Exactly solvable pieces for the SU(3) Heisenberg model on a bond-depleted face-centred cubic lattice, J = (1, 1, 1/2)

SU(3) spins, each with three colours, sit on an infinite face-centred cubic lattice with 1/3 of its bonds removed. Its 3D cell has three sites (A1, A2, B), and B(1,−1,0) is B shifted by (1,−1,0) cells. Each cell's twelve bonds form three symmetry classes:
class 1, J₁ = 1: A1–B, A1–B(1,−1,0), A2–B(1,0,−1), A2–B(0,−1,−1) (making sheets)
class 2, J₂ = 1: A1–A2, A1–A2(−1,0,0), A1–A2(0,−1,0), A1–A2(−1,−1,0) (making sheets)
class 3, J₃ = 1/2: A1–A1(1,0,0), A1–A1(0,1,0), A2–A2(1,0,0), A2–A2(0,1,0) (making sheets)
H = Σ J Pᵢⱼ counts each bond once, and Pᵢⱼ swaps two sites' colours. Bound the ground-state energy per site, e.

Decimal bounds are rounded outwards (lower ones down, upper ones up). Gaps and percentages come from the printed numbers.

Let pₖ be the mean of ⟨P⟩ over class k. The classes have 4/3, 4/3 and 4/3 bonds per site, so e = (4/3)p₁ + (4/3)p₂ + (2/3)p₃. An operator inequality on a small piece, averaged over its symmetry copies, constrains p₁, p₂ and p₃ in any state. Minimizing e under such constraints gives a lower bound. A piece's sites are numbered as listed. The sum C of all swaps within a set equals Σ (column − row) over the boxes of its Young diagram, which has at most three rows, and subsets' diagrams combine by the Littlewood–Richardson rule. Diagrams are given by row lengths, in the order of the C terms.

Single bonds allow −1 ≤ p₁, p₂, p₃ ≤ 1, so e ≥ −10/3, with the optimum p = (−1, −1, −1).

Stars.
(a) On the four-arm star {B, A1, A1(−1,1,0), A2(−1,0,1), A2(0,1,1)}, P₁₂+P₁₃+P₁₄+P₁₅ = C(1…5) − C(2…5) has minimum −2, at [2,2,1] [2,2] (C = −2, 0) and [3,1,1] [3,1] (C = 0, 2), and next −1, at [4,1] [4] (C = 5, 6). Its four bonds of class 1 give 4p₁ ≥ −2, which the last optimum's −4 violates.
(b) On the six-arm star {A1, A2, B, A2(−1,0,0), A2(0,−1,0), A2(−1,−1,0), B(1,−1,0)}, P₁₂+P₁₃+P₁₄+P₁₅+P₁₆+P₁₇ = C(1…7) − C(2…7) has minimum −2, at [3,3,1] [3,3] (C = 1, 3), [4,2,1] [4,2] (C = 3, 5) and [5,1,1] [5,1] (C = 7, 9), and next −1. Its bonds 1–3, 1–7 (class 1) and 1–2, 1–4, 1–5, 1–6 (class 2) give 2p₁ + 4p₂ ≥ −2, which the last optimum's −6 violates.
(c) On the ten-arm star {A1, A2, B, A1(1,0,0), A1(−1,0,0), A1(0,1,0), A1(0,−1,0), A2(−1,0,0), A2(0,−1,0), A2(−1,−1,0), B(1,−1,0)}, P₁₂+P₁₃+P₁₄+P₁₅+P₁₆+P₁₇+P₁₈+P₁₉+P₁,₁₀+P₁,₁₁ = C(1…11) − C(2…11) has minimum −2, at [5,5,1] [5,5] (C = 13, 15), [6,4,1] [6,4] (C = 15, 17), [7,3,1] [7,3] (C = 19, 21) and others, and next −1. Its bonds 1–3, 1–11 (class 1), 1–2, 1–8, 1–9, 1–10 (class 2) and 1–4, 1–5, 1–6, 1–7 (class 3) give 2p₁ + 4p₂ + 4p₃ ≥ −2, which the last optimum's −10 violates.
By (a), (b) and (c), e = (1/6)(4p₁) + (1/6)(2p₁ + 4p₂) + (1/6)(2p₁ + 4p₂ + 4p₃) ≥ −1/3 − 1/3 − 1/3 = −1, now at p = (−1/2, −1/4, 0).

Simplices.
(d) On the tetrahedron {A1, A2, A1(1,0,0), A2(0,−1,0)}, P₁₂+P₁₃+P₁₄+P₂₃+P₂₄+P₃₄ = C(1…4) has minimum −2, at [2,1,1], and next 0, at [2,2]. Its bonds 1–2, 1–4, 2–3, 3–4 (class 2) and 1–3, 2–4 (class 3) give 4p₂ + 2p₃ ≥ −2, which the last optimum's −1 satisfies.
They gain nothing, as p = (−1/2, −1/4, 0) still satisfies the one inequality kept for these pieces.

Complete multipartite pieces.
(e) On the square {A1, B(1,0,0), A1(1,0,0), A1(0,1,0)} (opposite corners first), P₁₃+P₁₄+P₂₃+P₂₄ = C(1…4) − C(3,4) − C(1,2) has minimum −2, at [2,1,1] [2] [1,1] (C = −2, 1, −1) and [2,2] [2] [2] (C = 0, 1, 1), up to swapping like groups of sites, and next 0, for example at [2,1,1] [1,1] [1,1] (C = −2, −1, −1). Its bonds 2–3, 2–4 (class 1) and 1–3, 1–4 (class 3) give 2p₁ + 2p₃ ≥ −2, which the last optimum's −1 satisfies.
They gain nothing, as p = (−1/2, −1/4, 0) still satisfies all 10 inequalities kept for these pieces. The others aren't listed here.

Pieces with weighted inner bonds gain nothing, as p = (−1/2, −1/4, 0) still satisfies all 73 inequalities kept for these pieces, which aren't listed here.

Trial states give upper bounds.
A group of n sites, antisymmetrized in n colours, has P = −1 inside. Between groups of n and m sites with s colours in common, ⟨P⟩ = s/(nm).
Colour {A1, A2} with 1,2, {B} with 3, {A1(0,0,1)} with 3 and {A2(0,0,1), B(0,−1,0)} with 1,2, and repeat by (1,1,0), (1,−1,0) and (0,1,1). Then p₁ = (−1 + 6 × 0 + 1/2)/8 = −1/16, p₂ = (−1 + 4 × 0 + 3 × 1/2)/8 = 1/16 and p₃ = (4 × 0 + 4 × 1/2)/8 = 1/4, so e ≤ 1/6 < 0.1667.
Colour {A1, A1(0,1,0), A2(−1,0,0)} with 1,2,3 and {B, A2(−1,0,1), B(−1,−1,0)} with 1,2,3, and repeat by (1,0,0), (0,2,0) and (0,1,1). Then p₁ = (2 × (−1) + 6 × 1/3)/8 = 0, p₂ = (2 × (−1) + 6 × 1/3)/8 = 0 and p₃ = (−1 + 7 × 1/3)/8 = 1/6, so e ≤ 1/9 < 0.1112.
Random colours have e = 10/9, and the second state gains 1 on that.

Each row keeps the pieces above it, except in the last column. Gaps run from the exact fractions above to the 1/9 of the second state, relative to that gain.
pieces added | inequalities kept for these pieces (the strongest for each left side) | e ≥ | gap | e ≥ from these and single bonds
single bonds | 6 | −3.3334 | 344% | −3.3334
stars | 21 | −1.0000 | 111% | −1.0000
simplices | 1 | −1.0000 | 111% | −2.0000
complete multipartite pieces | 10 | −1.0000 | 111% | −1.5556
pieces with weighted inner bonds | 73 | −1.0000 | 111% | −1.7334
The last column also rests on:
  2p₁ + 2p₂ ≥ −2, from equal weights on the square {A1, A1(1,−1,0), A2(0,−1,0), B(1,−1,0)} (opposite corners first)
  5p₂ + 4p₃ ≥ −3, from equal weights on the complete multipartite graph of 1 + 1 + 4 sites {A1, A2, A1(1,0,0), A1(0,1,0), A2(−1,0,0), A2(0,−1,0)}
  3p₁ + 10p₂ + 5p₃ ≥ −6, from weights 3 (1–2, 1–3, 1–4, 1–5) and 2 (3–4, 3–5, 4–5) on the 5-site piece {A1, B, A2, A1(1,0,0), A2(0,−1,0)}
  for simplices, e = (4/3)p₁ + (1/3)(4p₂ + 2p₃) ≥ −4/3 − 2/3 = −2
  for complete multipartite pieces, e = (5/27)(2p₁ + 2p₃) + (13/27)(2p₁ + 2p₂) + (2/27)(5p₂ + 4p₃) ≥ −10/27 − 26/27 − 2/9 = −14/9
  for pieces with weighted inner bonds, e = (14/15)p₁ + (2/15)(3p₁ + 10p₂ + 5p₃) ≥ −14/15 − 4/5 = −26/15
Of the inequalities kept in all rows together, 97 aren't printed above, as no bound in the table needs them.

So −1.0000 ≤ e ≤ 0.1112. The second state leaves slack 2 in (a), 2 in (b) and 8/3 in (c). Multiplied by 1/6, 1/6 and 1/6, that is 30%, 30% and 40% of the gap of 10/9. With e ≤ 1/9, single bonds and the lettered inequalities force −0.500 ≤ p₁ ≤ 0.584; −0.792 ≤ p₂ ≤ 0.834.

With unweighted pieces alone, the bound depends on the number of colours as follows:
colours | inequalities that decide | e ≥
2 | 4p₁ ≥ −1 (four-arm star); 2p₂ + p₃ ≥ 0 (triangle) | −1/3
3 | 4p₁ ≥ −2 (four-arm star); 2p₁ + 4p₂ ≥ −2 (six-arm star); 2p₁ + 4p₂ + 4p₃ ≥ −2 (ten-arm star) | −1
4 | 4p₁ ≥ −3 (four-arm star); 2p₁ + 4p₂ ≥ −3 (six-arm star); 2p₁ + 4p₂ + 4p₃ ≥ −3 (ten-arm star) | −3/2
5 | p₁ ≥ −1 (bond); 2p₁ + 4p₂ ≥ −4 (six-arm star); 2p₁ + 4p₂ + 4p₃ ≥ −4 (ten-arm star) | −2
6 | p₁ ≥ −1 (bond); 2p₁ + 4p₂ ≥ −5 (six-arm star); 2p₁ + 4p₂ + 4p₃ ≥ −5 (ten-arm star) | −7/3
8 | p₁ ≥ −1 (bond); p₂ ≥ −1 (bond); 2p₁ + 4p₂ + 4p₃ ≥ −7 (ten-arm star) | −17/6